Keeping one direction of a positive remainder for a cosine potential between two walls

(a) A particle on 0 < θ < π, with ψ = 0 at both ends, has H = −d²/dθ² + V with V = −cos θ − cos 2θ (ħ²/2m = 1). E₀ is its lowest energy. Compare V with a solvable potential, then improve that bound by the Cauchy–Schwarz inequality.
(b) As in (a), with V = −cos θ − 2 cos 2θ.

Bounds are rounded outwards (lower ones down, upper ones up). Percentages come from the rounded numbers as printed.

(a) Writing ψ = f(θ) sin θ turns H into −∇² + V on f, where ∇²f = f″ + 2f′ cot θ, with weight sin²θ, and V gains the constant 1. With c = cos θ ∈ [−1, 1] and the constant 1 included, V = −2c² − c + 2.

Without V, H₀ has the levels n(n + 2), with φ = 1 at energy e₀ = 0 and a gap Δ = 3 above it. The remainder P = V + 1 is nonnegative,
  V + 1 = −2c² − c + 3 = (1 − c)(2c + 3) ≥ 0
and dropping it gives E₀ ≥ −1.

Keep instead P ≥ |Pφ⟩⟨Pφ|/⟨P⟩ and H₀ ≥ e₀ + Δ(1 − |φ⟩⟨φ|). Their sum exceeds e₀ by at least the lower eigenvalue δ of a 2 × 2 matrix on the span of φ and Pφ, with trace Δ + ⟨P²⟩/⟨P⟩ and determinant Δ⟨P⟩. Averaging over the normalized measure, ⟨cⁿ⁺²⟩/⟨cⁿ⟩ = (n + 1)/(n + 4) and odd moments vanish, so ⟨c²⟩ = 1/4 and ⟨c⁴⟩ = 1/8. Then
  ⟨P⟩ = ⟨−2c² − c + 3⟩ = −1/2 + 3 = 5/2
  ⟨P²⟩ = ⟨4c⁴ + 4c³ − 11c² − 6c + 9⟩ = 1/2 − 11/4 + 9 = 27/4
  trace = 3 + (27/4)/(5/2) = 57/10 and determinant = 15/2
so E₀ ≥ −1 + δ = −1 + 57/20 − √((57/20)² − 15/2) = 37/20 − √249/20 > 1.061. From above, φ itself gives E₀ ≤ −1 + 5/2 = 3/2 = 1.5.

Take f = 1 + c/2 + c²/2, so that f′ = (−c − 1/2) sin θ. With ⟨c⁶⟩ = 5/64 as well,
  norm = ⟨c⁴/4 + c³/2 + 5c²/4 + c + 1⟩ = 1/32 + 5/16 + 1 = 43/32
  kinetic = ⟨−c⁴ − c³ + 3c²/4 + c + 1/4⟩ = −1/8 + 3/16 + 1/4 = 5/16
  potential = ⟨−c⁶/2 − 5c⁵/4 − 5c⁴/2 − 9c³/4 − c²/2 + c + 2⟩ = −5/128 − 5/16 − 1/8 + 2 = 195/128
and E₀ ≤ (5/16 + 195/128)/(43/32) = 235/172 < 1.367.

So 1.061 ≤ E₀ ≤ 1.367, a gap of 9.1% of the zero-point energy (3.36). Numerically (uncertified) E₀ ≈ 1.3571. On the same scale the lower bounds −1.000 and 1.061 miss it by 70% and 8.8%, and the upper bounds 1.500 and 1.367 by 4.3% and 0.29%. The projection recovers 87% of what dropping P lost.

(b) With c = cos θ ∈ [−1, 1] and the constant 1 included, V = −4c² − c + 3.

Without V, H₀ has the levels n(n + 2), with φ = 1 at energy e₀ = 0 and a gap Δ = 3 above it. The remainder P = V + 2 is nonnegative,
  V + 2 = −4c² − c + 5 = (1 − c)(4c + 5) ≥ 0
and dropping it gives E₀ ≥ −2.

Averaging over the normalized measure, ⟨cⁿ⁺²⟩/⟨cⁿ⟩ = (n + 1)/(n + 4) and odd moments vanish, so ⟨c²⟩ = 1/4 and ⟨c⁴⟩ = 1/8. Then
  ⟨P⟩ = ⟨−4c² − c + 5⟩ = −1 + 5 = 4
  ⟨P²⟩ = ⟨16c⁴ + 8c³ − 39c² − 10c + 25⟩ = 2 − 39/4 + 25 = 69/4
  trace = 3 + (69/4)/4 = 117/16 and determinant = 12
so E₀ ≥ −2 + δ = −2 + 117/32 − √((117/32)² − 12) = 53/32 − √1401/32 > 0.48. From above, φ itself gives E₀ ≤ −2 + 4 = 2.

Take f = 1 + c + c², so that f′ = (−2c − 1) sin θ. With ⟨c⁶⟩ = 5/64 as well,
  norm = ⟨c⁴ + 2c³ + 3c² + 2c + 1⟩ = 1/8 + 3/4 + 1 = 15/8
  kinetic = ⟨−4c⁴ − 4c³ + 3c² + 4c + 1⟩ = −1/2 + 3/4 + 1 = 5/4
  potential = ⟨−4c⁶ − 9c⁵ − 11c⁴ − 5c³ + 3c² + 5c + 3⟩ = −5/16 − 11/8 + 3/4 + 3 = 33/16
and E₀ ≤ (5/4 + 33/16)/(15/8) = 53/30 < 1.77.

So 0.48 ≤ E₀ ≤ 1.77, a gap of 27% of the zero-point energy (4.71). Numerically (uncertified) E₀ ≈ 1.710. On the same scale the lower bounds −2.00 and 0.48 miss it by 79% and 26%, and the upper bounds 2.00 and 1.77 by 6.2% and 1.3%. The projection recovers 67% of what dropping P lost. Temple's inequality can't use this φ and this gap, because ⟨P⟩ ≥ Δ.